A particle in a wavy disc with the harmonics 1, 2 and 3

A hard wall follows (ρ cos t, ρ sin t), with ρ = 1 + 0.2 cos t − 0.2 cos 2t + 0.05 cos 3t. Bound the lowest eigenvalue λ of the continuum −∇² inside.

Bounds, including those on the sums u and v, are rounded outwards (lower ones down, upper ones up). Percentages come from the printed bounds.

The area is 1.04125π, so Faber–Krahn gives λ ≥ 5.554. In polar coordinates, these two sums solve −∇²ψ = k²ψ exactly, for k = 2.37 and 2.56:

u = J₀(2.37r) + 0.5 J₁(2.37r) cos θ − 0.58 J₂(2.37r) cos 2θ + 0.38 J₃(2.37r) cos 3θ − 0.3 J₄(2.37r) cos 4θ
v = J₀(2.56r) + 0.78 J₁(2.56r) cos θ − 0.61 J₂(2.56r) cos 2θ + 0.29 J₃(2.56r) cos 3θ − 0.2 J₄(2.56r) cos 4θ

Along the part of the wall that symmetry doesn't repeat, with each term rounded to three decimals and left out if that gives zero:

t | r | u on the wall | v on the wall
0° | 1.050 | −0.043 + 0.250 − 0.258 + 0.081 − 0.022 = 0.008 | −0.137 + 0.347 − 0.286 + 0.073 − 0.019 = −0.022
15° | 1.055 | −0.049 + 0.240 − 0.224 + 0.058 − 0.011 = 0.014 | −0.143 + 0.332 − 0.248 + 0.052 − 0.010 = −0.017
30° | 1.073 | −0.070 + 0.210 − 0.131 + 0.012 = 0.021 | −0.163 + 0.288 − 0.144 + 0.010 = −0.009
45° | 1.106 | −0.107 + 0.164 − 0.064 + 0.026 = 0.019 | −0.198 + 0.220 − 0.057 + 0.022 = −0.013
60° | 1.150 | −0.154 + 0.108 + 0.137 − 0.098 + 0.015 = 0.008 | −0.240 + 0.140 + 0.148 − 0.087 + 0.012 = −0.027
75° | 1.190 | −0.193 + 0.052 + 0.241 − 0.074 − 0.016 = 0.010 | −0.275 + 0.065 + 0.257 − 0.065 − 0.014 = −0.032
90° | 1.200 | −0.203 + 0.279 − 0.034 = 0.042 | −0.283 + 0.297 − 0.028 = −0.014
105° | 1.157 | −0.161 − 0.055 + 0.238 + 0.070 − 0.015 = 0.077 | −0.247 − 0.071 + 0.256 + 0.062 − 0.013 = −0.013
120° | 1.050 | −0.043 − 0.125 + 0.129 + 0.081 + 0.011 = 0.053 | −0.137 − 0.174 + 0.143 + 0.073 + 0.009 = −0.086
135° | 0.894 | 0.156 − 0.200 + 0.040 + 0.013 = 0.009 | 0.062 − 0.299 + 0.036 + 0.011 = −0.190
150° | 0.727 | 0.385 − 0.251 − 0.083 + 0.003 = 0.054 | 0.305 − 0.393 − 0.098 + 0.003 = −0.183
165° | 0.598 | 0.557 − 0.263 − 0.106 − 0.014 − 0.001 = 0.173 | 0.494 − 0.424 − 0.127 − 0.013 − 0.001 = −0.071
180° | 0.550 | 0.618 − 0.261 − 0.107 − 0.016 − 0.002 = 0.232 | 0.563 − 0.424 − 0.128 − 0.015 − 0.002 = −0.006

A fine grid with a bound on the second derivative proves u ≥ 0.0052 and v ≤ −0.0056 on the whole wall. As v(0) = 1, a nodal domain of v lies inside, so λ ≤ 2.56² = 6.5536. If u were negative somewhere inside, that nodal domain would have the level 2.37², and so by Faber–Krahn an area of at least 1.029π. For r ≤ 0.15, |Jₘ(x)| ≤ (x/2)ᵐ/m! gives u ≥ J₀(0.3555) − 0.099 > 0. The remaining area 1.01875π is too small. So u is positive, and by Barta λ ≥ 2.37² = 5.6169. Linear programs for the coefficients, which must leave a margin for the gaps in the grid, give:

highest order | lower | upper | gap/upper | time
0 | 4.00 | none found | – | 0.2 s
1 | 4.01 | 8.31 | 52% | 0.3 s
2 | 5.24 | 6.81 | 23% | 0.3 s
4 | 5.67 | 6.49 | 13% | 0.4 s
7 | 5.87 | 6.28 | 6.5% | 0.5 s
11 | 5.96 | 6.18 | 3.6% | 0.9 s
17 | 6.00 | 6.13 | 2.1% | 1.4 s

The best lower bound, 6.00, beats Faber–Krahn by 8.0%.